Uncertainty principles compared for a three-term power-law potential in four dimensions

(a) A particle in four dimensions has H = −∇² + V with V = r/4 − 10/r + 8/r² (ħ²/2m = 1). E₀ is its lowest energy. Find which inequalities for the kinetic energy T bound E₀, and how well.
(b) As in (a), with V = r/2 − 10/r + 8/r².
(c) As in (a), with V = 9r − 10/r + 8/r².

Bounds are rounded outwards (lower ones down, upper ones up). Gaps and percentages come from the rounded numbers as printed.

(a) The ground state has no node, so work among radial states. Here ∇²ψ = ψ″ + 3ψ′/r, with weight r³.

The radial field r^q has divergence (q + 3)r^(q − 1), so Cauchy–Schwarz gives 4T⟨r^(2q)⟩ ≥ (q + 3)²⟨r^(q − 1)⟩². The power means ⟨r^k⟩^(1/k) grow with k.

Hardy, q = −1. T ≥ ⟨1/r²⟩, so H ≥ U = r/4 − 10/r + 9/r², and
  r²(U + 47/20) = r³/4 + 47r²/20 − 10r + 9 = (r − 5/3)²(r/4 + 1483/480) + (3/32)(r − 19/9)² ≥ 0
gives E₀ ≥ −47/20 = −2.35.

Coulomb, q = 0. With s = 1/⟨1/r⟩, T ≥ 9/(4s²), while ⟨r⟩ ≥ s, ⟨1/r⟩ = 1/s and ⟨1/r²⟩ ≥ 1/s². So ⟨H⟩ ≥ F = s/4 − 10/s + 41/(4s²), and
  s²(F + 49/25) = s³/4 + 49s²/25 − 10s + 41/4 = (s − 2)²(s/4 + 1) + (49/25)(s − 25/14)² ≥ 0
gives E₀ ≥ −49/25 = −1.96.

Heisenberg, q = 1. With s = √⟨r²⟩, T ≥ 4/s². But ⟨r⟩ ≤ s and ⟨1/r⟩ ≥ 1/s point the wrong way for r/4 and −10/r, so the minimum of s/4 − 10/s + 12/s², about −1.518, is not shown to be a bound.

Sharing T. A share α holds off the attraction, as αT − 10⟨1/r⟩ ≥ −100/(9α) by q = 0, and the rest uses q = 1/2, with s = ⟨r⟩ and T ≥ 49/(16s²). The best share is near 1. For α = 15/16 the rest is at least F = s/4 + 2097/(256s²), and
  s²(F − 151/100) = s³/4 − 151s²/100 + 2097/256 = (1/4)s(s − 4)² + (49/100)(s − 200/49)² + 353/12544 ≥ 0
gives E₀ ≥ −320/27 + 151/100 = −27923/2700 > −10.3419.

Upper bound. The mean energy of any trial state is at least E₀. Take ψ = φ = r² e^(−8r/5), so that ψ′/φ = 2/r − 8/5. Averaging over the normalized φ², ⟨rⁿ⁺¹⟩/⟨rⁿ⟩ = 5(n + 8)/16, so ⟨1/r²⟩ = 128/525, ⟨1/r⟩ = 16/35 and ⟨r⟩ = 5/2. Then
  kinetic = ⟨64/25 − 32/(5r) + 4/r²⟩ = 64/25 − 512/175 + 512/525 = 64/105
  potential = ⟨r/4 − 10/r + 8/r²⟩ = 5/8 − 32/7 + 1024/525 = −8383/4200
and E₀ ≤ 64/105 − 8383/4200 = −1941/1400 < −1.3864.

So −1.9600 ≤ E₀ ≤ −1.3864, a gap of 42% of the zero-point energy (1.35). Numerically (uncertified) E₀ ≈ −1.39086. On the same scale the lower bounds −2.3500, −1.9600 and −10.3419 miss it by 71%, 42% and 663%, and the upper by 0.33%.

(b) Hardy, q = −1. T ≥ ⟨1/r²⟩, so H ≥ U = r/2 − 10/r + 9/r², and
  r²(U + 97/50) = r³/2 + 97r²/50 − 10r + 9 = (r − 8/5)²(r/2 + 7/2) + (1/25)(r − 1)² ≥ 0
gives E₀ ≥ −97/50 = −1.94.

Coulomb, q = 0. With s = 1/⟨1/r⟩, T ≥ 9/(4s²), while ⟨r⟩ ≥ s, ⟨1/r⟩ = 1/s and ⟨1/r²⟩ ≥ 1/s². So ⟨H⟩ ≥ F = s/2 − 10/s + 41/(4s²), and
  s²(F + 3/2) = s³/2 + 3s²/2 − 10s + 41/4 = (s − 5/3)²(s/2 + 41/84) + (75/28)(s − 82/45)² ≥ 0
gives E₀ ≥ −3/2 = −1.5.

Heisenberg, q = 1. With s = √⟨r²⟩, T ≥ 4/s². But ⟨r⟩ ≤ s and ⟨1/r⟩ ≥ 1/s point the wrong way for r/2 and −10/r, so the minimum of s/2 − 10/s + 12/s², about −1.000, is not shown to be a bound.

Sharing T. A share α holds off the attraction, as αT − 10⟨1/r⟩ ≥ −100/(9α) by q = 0, and the rest uses q = 1/2, with s = ⟨r⟩ and T ≥ 49/(16s²). The best share is near 1. For α = 15/16 the rest is at least F = s/2 + 2097/(256s²), and
  s²(F − 479/200) = s³/2 − 479s²/200 + 2097/256 = (1/2)s(s − 13/4)² + (171/200)(s − 4225/1368)² + 3149/87552 ≥ 0
gives E₀ ≥ −320/27 + 479/200 = −51067/5400 > −9.4569.

Upper bound. Take ψ = φ = r^(5/2) e^(−2r), so that ψ′/φ = 5/(2r) − 2. Averaging over the normalized φ², ⟨rⁿ⁺¹⟩/⟨rⁿ⟩ = (n + 9)/4, so ⟨1/r²⟩ = 2/7, ⟨1/r⟩ = 1/2 and ⟨r⟩ = 9/4. Then
  kinetic = ⟨4 − 10/r + 25/(4r²)⟩ = 4 − 5 + 25/14 = 11/14
  potential = ⟨r/2 − 10/r + 8/r²⟩ = 9/8 − 5 + 16/7 = −89/56
and E₀ ≤ 11/14 − 89/56 = −45/56 < −0.8035.

So −1.5000 ≤ E₀ ≤ −0.8035, a gap of 45% of the zero-point energy (1.56). Numerically (uncertified) E₀ ≈ −0.80553. On the same scale the lower bounds −1.9400, −1.5000 and −9.4569 miss it by 73%, 45% and 555%, and the upper by 0.13%.

(c) Hardy, q = −1. T ≥ ⟨1/r²⟩, so H ≥ U = 9r − 10/r + 9/r², and
  r²(U − 239/30) = 9r³ − 239r²/30 − 10r + 9 = (r − 1)²(9r + 3/2) + (128/15)(r − 15/16)² ≥ 0
gives E₀ ≥ 239/30 > 7.96.

Coulomb, q = 0. With s = 1/⟨1/r⟩, T ≥ 9/(4s²), while ⟨r⟩ ≥ s, ⟨1/r⟩ = 1/s and ⟨1/r²⟩ ≥ 1/s². So ⟨H⟩ ≥ F = 9s − 10/s + 41/(4s²), and
  s²(F − 55/6) = 9s³ − 55s²/6 − 10s + 41/4 = (s − 1)²(9s + 7/2) + (16/3)(s − 9/8)² ≥ 0
gives E₀ ≥ 55/6 > 9.16.

Heisenberg, q = 1. With s = √⟨r²⟩, T ≥ 4/s². But ⟨r⟩ ≤ s and ⟨1/r⟩ ≥ 1/s point the wrong way for 9r and −10/r, so the minimum of 9s − 10/s + 12/s², about 10.72, is not shown to be a bound.

Sharing T. A share α holds off the attraction, as αT − 10⟨1/r⟩ ≥ −100/(9α) by q = 0, and the rest uses q = 1/2, with s = ⟨r⟩ and T ≥ 49/(16s²). The best share is near 1. For α = 15/16 the rest is at least F = 9s + 2097/(256s²), and
  s²(F − 329/20) = 9s³ − 329s²/20 + 2097/256 = (s − 5/4)²(9s + 9/5) + (17/4)(s − 9/8)² ≥ 0
gives E₀ ≥ −320/27 + 329/20 = 2483/540 > 4.59.

Upper bound. Take ψ = φ = r³ e^(−4r), so that ψ′/φ = 3/r − 4. Averaging over the normalized φ², ⟨rⁿ⁺¹⟩/⟨rⁿ⟩ = (n + 10)/8, so ⟨1/r²⟩ = 8/9, ⟨1/r⟩ = 8/9 and ⟨r⟩ = 5/4. Then
  kinetic = ⟨16 − 24/r + 9/r²⟩ = 16 − 64/3 + 8 = 8/3
  potential = ⟨9r − 10/r + 8/r²⟩ = 45/4 − 80/9 + 64/9 = 341/36
and E₀ ≤ 8/3 + 341/36 = 437/36 < 12.14.

So 9.16 ≤ E₀ ≤ 12.14, a gap of 57% of the zero-point energy (5.23). Numerically (uncertified) E₀ ≈ 12.096. On the same scale the lower bounds 7.96, 9.16 and 4.59 miss it by 79%, 56% and 144%, and the upper by 0.84%.